Conditions for an energy difference from 2-RDM bounds: 4 electrons in 5 orbitals of the molecule BC(B=O)=CC with its C2–B3 bond stretched to 3.65 Å

The molecule C₃H₆B₂O (SMILES BC(B=O)=CC, with its heavy atoms numbered from the left), with its C2–B3 bond stretched from 1.54 to 3.65 Å. Bond lengths in Å: C2–C5 1.35. We keep 4 electrons in 5 localized RHF/6-31G orbitals, and freeze the other 38. Filled in the mean field: 1 = σ(C2–B3), 2 = π(C2–C5). Empty: 3 = p(B1), 4 = π*(C2–C5), 5 = σ*(C2–B3).

H = Σ h_pq E_pq + ½ Σ (pq|rs)(E_pq E_rs − δ_qr E_ps), where E_pq = a_p†a_q + b_p†b_q, and a and b annihilate up and down electrons. Our bounds are for this finite model, defined by these rounded integrals, with h_pq = h_qp, (pq|rs) = (qp|rs) = (rs|pq) and all others zero. All energies are in millihartree.
h11 = −1106, h22 = −1329, h33 = −744, h44 = −997, h55 = −1172, h15 = −152, h23 = 82, h24 = −96, h34 = −36
(11|11) = 373, (11|22) = 215, (11|33) = 169, (11|44) = 208, (11|55) = 319, (22|22) = 438, (22|33) = 278, (22|44) = 448, (22|55) = 374, (33|33) = 466, (33|44) = 250, (33|55) = 255, (44|44) = 508, (44|55) = 365, (55|55) = 481
(12|12) = 5, (13|13) = 1, (14|14) = 4, (15|15) = 122, (23|23) = 32, (24|24) = 131, (25|25) = 14, (34|34) = 13, (35|35) = 3, (45|45) = 13
(11|15) = −56, (11|23) = −16, (11|24) = 36, (11|34) = −12, (22|15) = 107, (22|23) = −51, (22|24) = 28, (22|34) = −14, (33|15) = 62, (33|23) = 48, (33|24) = 46, (33|34) = −11, (44|15) = 104, (44|23) = −63, (44|24) = −28, (44|34) = −1, (55|15) = 98, (55|23) = −45, (55|24) = 92, (55|34) = −33
(12|13) = −1, (12|14) = 4, (12|25) = 7, (12|35) = −3, (12|45) = 7, (13|14) = −1, (13|25) = −2, (13|35) = 1, (13|45) = −2, (14|25) = 6, (14|35) = −3, (14|45) = 6, (15|23) = −18, (15|24) = 37, (15|34) = −14, (23|34) = 5, (24|34) = −37, (25|35) = −5, (25|45) = 12, (35|45) = −5

Let Δ be the energy of the lowest doublet with 5 electrons less that of the lowest singlet with 4, which is the energy of attaching an electron within these orbitals. The difference of two lower bounds only estimates Δ. A rigorous window takes each lower bound against the other state's upper bound, so its width is the sum of the two gaps. Which conditions narrow it? The variational 2-RDM (two-electron reduced density matrix) lower bound, or bootstrap, is a semidefinite program. Its unknowns are the one- and two-body moments (expectation values), and it minimizes ⟨H⟩ under conditions that the true state meets. The moments that it finds, the minimizer, need not be those of any state. They can be taken real, and averaged over spin rotations and the changes of orbitals' signs that leave H unchanged. For an open shell, averaging over rotations makes the program smaller but the bound weaker. We start with the sum rules ⟨N⟩ = 4, ⟨E_pq N⟩ = 4⟨E_pq⟩ and ⟨S²⟩ = 0 for the singlet, or ⟨N⟩ = 5, ⟨E_pq N⟩ = 5⟨E_pq⟩ and ⟨S²⟩ = ¾ for the doublet, and with ⟨O†O⟩ ≥ 0 for every O that removes two electrons (the P condition), adds two (Q) or moves one (G). At each step we try further conditions, going on to larger ones, up to a limit, if none gains much. We shortlist them by their results, and from that list keep for both states the cheapest that narrows the window at least three quarters as much as the best. Where a cost differs between the states we give the larger.

For orbital 1, say, n1 = E11, m1 = 2 − n1, q1 = n1 − 1, S1 is its spin, and z1, s1 and d1 project on zero, single and double occupation. Numbers are computed in floating point unless they are called proved. Proved bounds are rounded outwards. Unproved energies and gains can be off by 1 in their last digit, as we round them so that they add up. Working uses the printed numbers, an expectation value given without working uses the unrounded moments, and a 0 may be a small number rounded.

The upper bounds come from trial states. Their main configurations are given as the number of electrons in each orbital, with their weights rounded down.
With 4 electrons, the lowest singlet eigenvector is at −3273.549, with 22000 86.0%, 02002 5.8%, 12001 3.0%, 20020 2.8%, 11011 0.71%, 21010 0.31%.
With 5 electrons, the lowest doublet eigenvector is at −3214.764, with 22100 61.6%, 22010 29.6%, 20120 1.8%, 21110 1.8%, 21020 1.3%, 02102 1.0%.
They put Δ at 58.785.

Step 1. P, Q and G leave gaps of 2.554 and 12.025. So the difference of the two lower bounds has an error of −9.471, and the window on Δ has width 14.579.

We look at the singlet. We show a few of the moments, rounded, in units of 10⁻⁴. We mostly pick ones that differ a lot from the trial state's, or that a test below depends on.
moment | meaning | trial state | minimizer
z2 | π(C2–C5) empty | 358 | 390
m1m2 | holes in σ(C2–B3) times holes in π(C2–C5) | 263 | 664
m1n4 | holes in σ(C2–B3) times electrons in π*(C2–C5) | 219 | 521
m2n5 | holes in π(C2–C5) times electrons in σ*(C2–B3) | 272 | 639
S2·S5 | spin correlation of π(C2–C5) and σ*(C2–B3) | 18 | 48
E51² | a pair from σ(C2–B3) to σ*(C2–B3) | −4706 | −4791
E41E52 | electrons from σ(C2–B3) to π*(C2–C5) and from π(C2–C5) to σ*(C2–B3) | −171 | −492
Against the trial state, the minimizer changes the terms of H that move no electrons by +3.15. Among the others, it saves most on moving two electrons from σ(C2–B3) and π(C2–C5) to π*(C2–C5) and σ*(C2–B3) (−1.77), then a pair from σ(C2–B3) to σ*(C2–B3) (−1.04), then a pair from π(C2–C5) to π*(C2–C5) (−0.99).
With K = n3 + n4 + n5 electrons excited, ⟨K(K − 1)⟩/⟨K⟩ would be 1 for double excitations alone. It is 0.99 in the trial state and 1.29 in the minimizer, whose excitations come in larger bunches.

To find the numbered tests, we scan thousands of simple inequalities at the minimizer, and pick a few that it breaks, favouring short ones with a large estimated gain.

(1) The spin of σ*(C2–B3) can couple to π(C2–C5) only while that holds one electron, and S2·S5 is −¾ in a singlet and ¼ in a triplet. So S2·S5 ≤ ¼ s2.
⟨¼ s2 − S2·S5⟩ = ¼(128) − 48 = −16, which is impossible. The trial state gives 16.8. Mixing in 16/32.8 ≈ 49% of the trial state would repair it, so alone it can close at most that much of the gap.

We look at the doublet. The unit is now 10⁻³.
moment | meaning | trial state | minimizer
n4 | electrons in π*(C2–C5) | 397 | 337
n5 | electrons in σ*(C2–B3) | 47 | 292
s3 | p(B1) singly occupied | 673 | 515
m1n5 | holes in σ(C2–B3) times electrons in σ*(C2–B3) | 74 | 112
E42² | a pair from π(C2–C5) to π*(C2–C5) | −219 | −287
Against the trial state, the minimizer changes the terms of H that move no electrons by −0.38. Among the others, it saves most on moving a pair from π(C2–C5) to π*(C2–C5) (−8.89), then an electron from π(C2–C5) to π*(C2–C5) (−8.83), then an electron from π(C2–C5) to p(B1) (−8.49).

(2) An odd number of electrons in π(C2–C5), p(B1) and π*(C2–C5) leaves a net spin. With Y = m2 − q3 − n4 and T = S2 + S3 + S4, Y + 2Tz is odd, so its square is at least 1, and averaging over rotations gives 3Y² + 4T² ≥ 3.
⟨Y²⟩ = ⟨1 + m2 + n4 + 2 z2 − s3 + 2 d4 − 2 m2q3 − 2 m2n4 + 2 q3n4⟩ = 1000 + 105 + 337 + 2(42) − 515 + 2(40) − 2(9) − 2(176) + 2(−253) = 215
⟨T²⟩ = ⟨¾ s2 + ¾ s3 + ¾ s4 + 2 S2·S3 + 2 S2·S4 + 2 S3·S4⟩ = ¾(21) + ¾(515) + ¾(258) + 2(−27) + 2(−9) + 2(−3) = 517.5
⟨3Y² + 4T² − 3⟩ = 3(215) + 4(517.5) − 3000 = −285, which is impossible. The trial state gives 18.2.

(3) X = n5 − m1, the electrons in σ(C2–B3) and σ*(C2–B3) less 2, takes integer values, so X² ≥ X.
⟨X⟩ = ⟨n5 − m1⟩ = 292 − 61 = 231
⟨X²⟩ = ⟨m1 + n5 + 2 z1 + 2 d5 − 2 m1n5⟩ = 61 + 292 + 2(21) + 2(23) − 2(112) = 217
⟨½X(X − 1)⟩ = ½(217) − ½(231) = −7, which is impossible. The trial state gives 0.9.

Erdahl's T2 condition is ⟨O†O + OO†⟩ ≥ 0 for any sum O of products of a creator followed by two annihilators. The three-body terms cancel. T2′ extends T2 by letting each of its two squares add its own single annihilators, on any of the same orbitals, to O. Braces limit O to some orbitals. Three sets in braces give the orbitals for each of O's three factors. Doublet or quartet limits O to that spin. We can ask that a few orbitals have a positive reduced density matrix, with only the electron numbers and spins that the other orbitals can complete. Its higher moments are new unknowns, shared with any other condition on those orbitals.
A condition's cost is its number of Lagrange multipliers: one for an equation or inequality, and r(r + 1)/2 for each spin block with r rows, which makes 1000 for P, Q and G. Its gain is the rise in the bound when we add it and solve again.
To search for good orbitals for a type of condition, we estimate the gains of many choices for one state, solve with up to three of the most promising, and list the best for that state. Other candidates may just take the orbitals of a numbered test. In all we solve with 11 conditions, and list 8.
condition | cost | singlet's gain | doublet's gain | error | width
(1) alone | 1 | 0.048 | 0.124 | −9.395 | 14.407
(3) alone | 1 | 0.000 | 0.344 | −9.127 | 14.235
(2) alone | 1 | 0.000 | 1.360 | −8.111 | 13.219
(1) for every choice of orbitals | 20 | 0.048 | 0.139 | −9.380 | 14.392
quartet T2 on {2,3,4} | 45 | 0.047 | 4.454 | −5.064 | 10.078
T2′ on {2}†{5}{1,5} | 46 | 0.104 | 0.223 | −9.352 | 14.252
T2 on {2,3}†{2}{3,4} | 46 | 0.000 | 1.644 | −7.827 | 12.935
density matrix of {2,3,4} | 103 | 0.170 | 6.926 | −2.715 | 7.483
We keep the density matrix of {2,3,4}, and the gaps become 2.384 and 5.099.

Step 2. The doublet has the larger gap. The unit is now 10⁻⁴.
moment | meaning | trial state | minimizer
n5 | electrons in σ*(C2–B3) | 473 | 2993
m1m2 | holes in σ(C2–B3) times holes in π(C2–C5) | 96 | 603
q3n5 | excess electrons in p(B1) times electrons in σ*(C2–B3) | −144 | −2085
E42 | an electron from π(C2–C5) to π*(C2–C5) | 6 | −520
E52E45 | electrons from π(C2–C5) to σ*(C2–B3) and from σ*(C2–B3) to π*(C2–C5) | 46 | −322

T1 is like T2, but for products of three annihilators. The negative eigenvalues of the whole T1 matrix, over spin orbitals, add up to −2002 in those units, with most weight on products of the orbitals 245 (26%), 133 (17%), 135 (16%) and 134 (10%). Those of T2 add up to −4412, led by 2†13 (14%), 1†24 (7%), 1†15 (6%) and 2†25 (6%).

(4) This tests the amplitude for moving an electron from σ(C2–B3) to σ*(C2–B3) with the T2 operators u = E25a1, v = E21a1 and w = E45a1, writing (u,v) for ⟨u†v + vu†⟩.
(u,u) = ⟨m1 − ½ m1m2 − ½ m1n5 + ½ m2n5 − 2 S2·S5⟩ = 547 − ½(603) − ½(989) + ½(1010) − 2(71) = 114
(v,v) = ⟨½ m2 + z1 − ½ m1m2⟩ = ½(1085) + 178 − ½(603) = 419
(w,w) = ⟨n5 + ½ m1n4 − ½ m1n5 − ½ n4n5 − 2 S4·S5⟩ = 2993 + ½(274) − ½(989) − ½(562) − 2(−152) = 2658.5
(u,v) = ⟨−½ E51m1 + ½ E52E21⟩ = −½(112) + ½(−335) = −223.5
(u,w) = ⟨½ E42m1 + E52E45⟩ = ½(−11) + (−322) = −327.5
(v,w) = ⟨½ E21E54⟩ = ½(−542) = −271
For O = 5u + 3v + w, (O,O) = 25(114) + 9(419) + 2658.5 + 30(−223.5) + 10(−327.5) + 6(−271) = −2326.5, which is impossible. The trial state gives 3095. So alone it can close at most 2326.5/5421.5 ≈ 43% of the gap.

We solve with 19 conditions, and list 9.
condition | cost | singlet's gain | doublet's gain | error | width
(4) alone | 1 | 0.000 | 0.050 | −2.665 | 7.433
density matrix of {1,3} | 15 | 0.000 | 0.165 | −2.550 | 7.318
quartet T2 on {1,2,5} | 45 | 0.350 | 0.087 | −2.978 | 7.046
T2 on {2}†{1,5}{2,3} | 46 | 0.078 | 0.139 | −2.654 | 7.266
(4) for every choice of orbitals | 120 | 0.000 | 0.050 | −2.665 | 7.433
T2′ on {2}†{1,5}{2,3} | 146 | 0.084 | 0.140 | −2.659 | 7.259
T1 on {1,2,3,5} | 220 | 0.764 | 1.910 | −1.569 | 4.809
density matrices of {1,2,3}, {1,2,4} and {1,3,5} | 309 | 0.889 | 1.824 | −1.780 | 4.770
T2 on {2,3,4}†{1,5}{2,3} | 378 | 0.544 | 0.776 | −2.483 | 6.163
We keep T1 on {1,2,3,5}, and the gaps become 1.620 and 3.189.

Step 3. The doublet has the larger gap.
moment | meaning | trial state | minimizer
n5 | electrons in σ*(C2–B3) | 473 | 2338
m1m2 | holes in σ(C2–B3) times holes in π(C2–C5) | 96 | 375
q3n5 | excess electrons in p(B1) times electrons in σ*(C2–B3) | −144 | −1877
S2·S5 | spin correlation of π(C2–C5) and σ*(C2–B3) | 8 | 79
E42 | an electron from π(C2–C5) to π*(C2–C5) | 6 | −357

(5) This tests the amplitude for moving an electron from σ(C2–B3) to σ*(C2–B3) with the T2 operators u = E25a1, v = E21a1 and w = E52a1.
(u,u) = ⟨m1 − ½ m1m2 − ½ m1n5 + ½ m2n5 − 2 S2·S5⟩ = 53
(v,v) = ⟨½ m2 + z1 − ½ m1m2⟩ = 470
(w,w) = ⟨2 − m1 − m2 − n5 + ½ m1m2 + ½ m1n5 + ½ m2n5 − 2 S2·S5⟩ = 16971
(u,v) = ⟨−½ E51m1 + ½ E52E21⟩ = −176
(u,w) = ⟨E52²⟩ = −798
(v,w) = ⟨½ E12E52⟩ = −21
For O = 20u + 7v + w, (O,O) = 400(53) + 49(470) + 16971 + 280(−176) + 40(−798) + 14(−21) = −20293, which is impossible. The trial state gives 26392.

We solve with 16 conditions, and list 8.
condition | cost | singlet's gain | doublet's gain | error | width
quartet T2 on {1,2,5} | 45 | 0.020 | 0.004 | −1.585 | 4.785
T2 on {2,3,4}†{1,5}{1,5} | 84 | 0.377 | 0.070 | −1.876 | 4.362
density matrix of {2,4,5} | 103 | 0.336 | 0.013 | −1.892 | 4.460
density matrix of {1,2,5} | 103 | 0.145 | 0.302 | −1.412 | 4.362
T2′ on {2,4}†{1}{1,5} | 108 | 0.271 | 0.029 | −1.811 | 4.509
density matrix of {1,2,4,5} | 750 | 1.119 | 1.680 | −1.008 | 2.010
all of T1 | 875 | 0.870 | 1.009 | −1.430 | 2.930
T2′ on {1,2,4}†{1,5}{1,2,4} | 981 | 0.384 | 0.187 | −1.766 | 4.238
We keep the density matrix of {1,2,4,5}, and the gaps become 0.501 and 1.509.

Step 4. The doublet has the larger gap.
moment | meaning | trial state | minimizer
n5 | electrons in σ*(C2–B3) | 473 | 1545
q3 | excess electrons in p(B1) | −3161 | −3779
q3n5 | excess electrons in p(B1) times electrons in σ*(C2–B3) | −144 | −1135
E42 | an electron from π(C2–C5) to π*(C2–C5) | 6 | −220
E51 | an electron from σ(C2–B3) to σ*(C2–B3) | −1329 | −1321

We solve with 7 conditions, and list 4.
condition | cost | singlet's gain | doublet's gain | error | width
quartet T2 on {1,2,3,4} | 300 | 0.001 | 0.000 | −1.009 | 2.009
density matrices of {1,2,3}, {1,3,4}, {1,3,5} and {2,3,5} | 412 | 0.005 | 0.011 | −1.002 | 1.994
density matrix of {2,3,4,5} | 750 | 0.199 | 0.724 | −0.483 | 1.087
quartet T2 on {1,2,3,4}†{1,3,4,5}{2,3,4,5} | 820 | 0.175 | 0.007 | −1.176 | 1.828
We keep the density matrix of {2,3,4,5}, and the gaps become 0.302 and 0.785.

For comparison, P, Q and G would leave 0.767 and 3.379 with all of T1 at a cost of 875, or 0.030 and 0.589 with all of T2′ at a cost of 10455.

For the member of the multiplet with Sz = S, which S₊ annihilates, instead of the average over rotations, P, Q and G alone would cost 2795 and leave an energy gap of 4.105 for the doublet.

For the conditions that we kept, the Lagrange multipliers write H as a constant plus terms with nonnegative expectation values (a sum-of-squares certificate, too long to print). Rounding them and the trial states, checking in exact arithmetic and rounding the result outwards proves −3273.851 ≤ E(singlet) ≤ −3273.548 and −3215.549 ≤ E(doublet) ≤ −3214.763.
So 57.999 ≤ Δ ≤ 59.088.